Bottom of the lowest band, from local energies, in a hexagonal lattice with space group P6̄m2

A particle in the infinite continuum has H = −∇² + V, where

V = C₁ + 1.5 C₂
C₁ = sin x − sin y − sin(x − y)
C₂ = [cos x + cos y + cos(x − y)] cos z

The coordinates are the phases bᵢ·r of the cell's reciprocal basis, so ∇² = ∂x² + ∂x∂y + ∂y² + 1.5∂z², with energies in units of ħ²b₁²/2m. Reciprocal vectors G = (h, j, l) have integer entries, and |G|² = h² + hj + j² + 1.5l². Bound the least energy E₀, which is measured from V's mean.

Bounds are rounded outwards (lower ones down, upper ones up). Percentages come from the printed numbers.

Term by term V ≥ −(1×3 + 1.5×3) = −7.5, and subdividing the cell proves V ≥ v = −4.85. To improve on E₀ ≥ −4.85, write H = (∇ + ∇S)†·(∇ + ∇S) + ε, with S real and periodic. Here ε = V + ∇²S − |∇S|² is the local energy of exp(−S). The first term is nonnegative and annihilates exp(−S), so min ε ≤ E₀ ≤ max ε (Barta).

Build S from C₁ and C₂. Each symmetrized wave C below has −∇²C = tC, so its coefficient in ∇Cᵢ·∇Cⱼ is that in CᵢCⱼ times (tᵢ + tⱼ − t)/2.

wave | t | size at most
C₁ | 1 | 3
C₂ | 2.5 | 3
C₃ = cos x + cos y + cos(x − y) | 1 | 3
C₄ = [sin x − sin y − sin(x − y)] cos z | 2.5 | 3
C₅ = cos(2x − y) + cos(x − 2y) + cos(x + y) | 3 | 3
C₆ = cos 2x + cos 2y + cos(2x − 2y) | 4 | 3
C₇ = [sin 2x − sin 2y − sin(2x − 2y)] cos z | 5.5 | 3
C₈ = cos 2z | 6 | 1
C₉ = [cos x + cos y + cos(x − y)] cos 2z | 7 | 3
C₁₀ = [cos(2x − y) + cos(x − 2y) + cos(x + y)] cos 2z | 9 | 3
C₁₁ = [cos 2x + cos 2y + cos(2x − 2y)] cos 2z | 10 | 3

C₁² = 3/2 − C₃ + C₅ − (1/2) C₆, so |∇C₁|² = 3/2 − (1/2) C₃ − (1/2) C₅ + (1/2) C₆
C₁C₂ = −C₄ + (1/2) C₇, so ∇C₁·∇C₂ = −(1/2) C₄ − (1/2) C₇
C₂² = 3/4 + (1/2) C₃ + (1/2) C₅ + (1/4) C₆ + (3/4) C₈ + (1/2) C₉ + (1/2) C₁₀ + (1/4) C₁₁, so |∇C₂|² = 15/8 + C₃ + (1/2) C₅ + (1/8) C₆ − (3/8) C₈ − (1/2) C₉ − C₁₀ − (5/8) C₁₁

For S = s₁C₁ + s₂C₂, ε has mean −1.5 s₁² − 1.875 s₂², and its terms include C₁ times 1 − s₁ and C₂ times 1.5 − 2.5 s₂.

The coefficients 1 and 0.6 would make ∇²S cancel V. Tuned for a term-by-term estimate, S = 0.27 C₁ + 0.27 C₂ gives
ε = −0.2460375 + 0.73 C₁ + 0.825 C₂ − 0.03645 C₃ + 0.0729 C₄ − 0.0455625 C₆ + 0.0729 C₇ + 0.0273375 C₈ + 0.03645 C₉ + 0.0729 C₁₀ + 0.0455625 C₁₁.
The waves add up to at most 5.841 in size, so E₀ ≥ −6.09, which is no better than v.

Tuned for the true minimum, S = 0.5 C₁ + 0.38 C₂ gives
ε = −0.64575 + 0.5 C₁ + 0.55 C₂ − 0.0194 C₃ + 0.19 C₄ + 0.0528 C₅ − 0.14305 C₆ + 0.19 C₇ + 0.05415 C₈ + 0.0722 C₉ + 0.1444 C₁₀ + 0.09025 C₁₁.
At (π, π/2, 0), ε ≈ −2.32, and subdivision proves −2.33 ≤ ε ≤ 2.2 everywhere.

Since min ε is concave in S, it can be maximized numerically, and then proved by subdivision. The listed waves join S in order of their terms' sizes in the last ε above. The shortfall is measured from the upper end of −1.7869 ≤ E₀ ≤ −1.7868, which Ritz's method and a Schur complement give in 790 fully symmetric functions (the ground state is positive, so it has that symmetry).

waves in S | rounded coefficients of C₁, C₂ | E₀ ≥ | relative shortfall | time
C₁ and C₂ | 0.50, 0.38 | −2.326 | 30% | 0.1 s
+ C₄, C₇ | 0.46, 0.36 | −2.206 | 23% | 0.4 s
+ C₆, C₁₀, C₁₁ | 0.58, 0.46 | −1.955 | 9.4% | 0.7 s
+ C₃, C₅, C₈, C₉ | 0.55, 0.44 | −1.949 | 9.1% | 0.7 s
+ 11 more from the previous row's ε | 0.69, 0.45 | −1.858 | 4.0% | 0.9 s

Add one wave to C₁ and C₂ and optimize again, for six of the nine others. C₄ with a rounded coefficient of 0.060 gives E₀ ≥ −2.207 (removing 22% of the shortfall), C₇ with 0.0041 gives −2.298 (5.2%), C₉ with 0.020 gives −2.255 (13%) and C₁₁ with 0.0053 gives −2.267 (11%). C₆ and C₁₀ each remove little or nothing.

Second-order perturbation theory gives −1²×(3/2)/1 − 1.5²×(3/4)/2.5 ≈ −2.175, which is provably too low, by about 22% of |E₀|.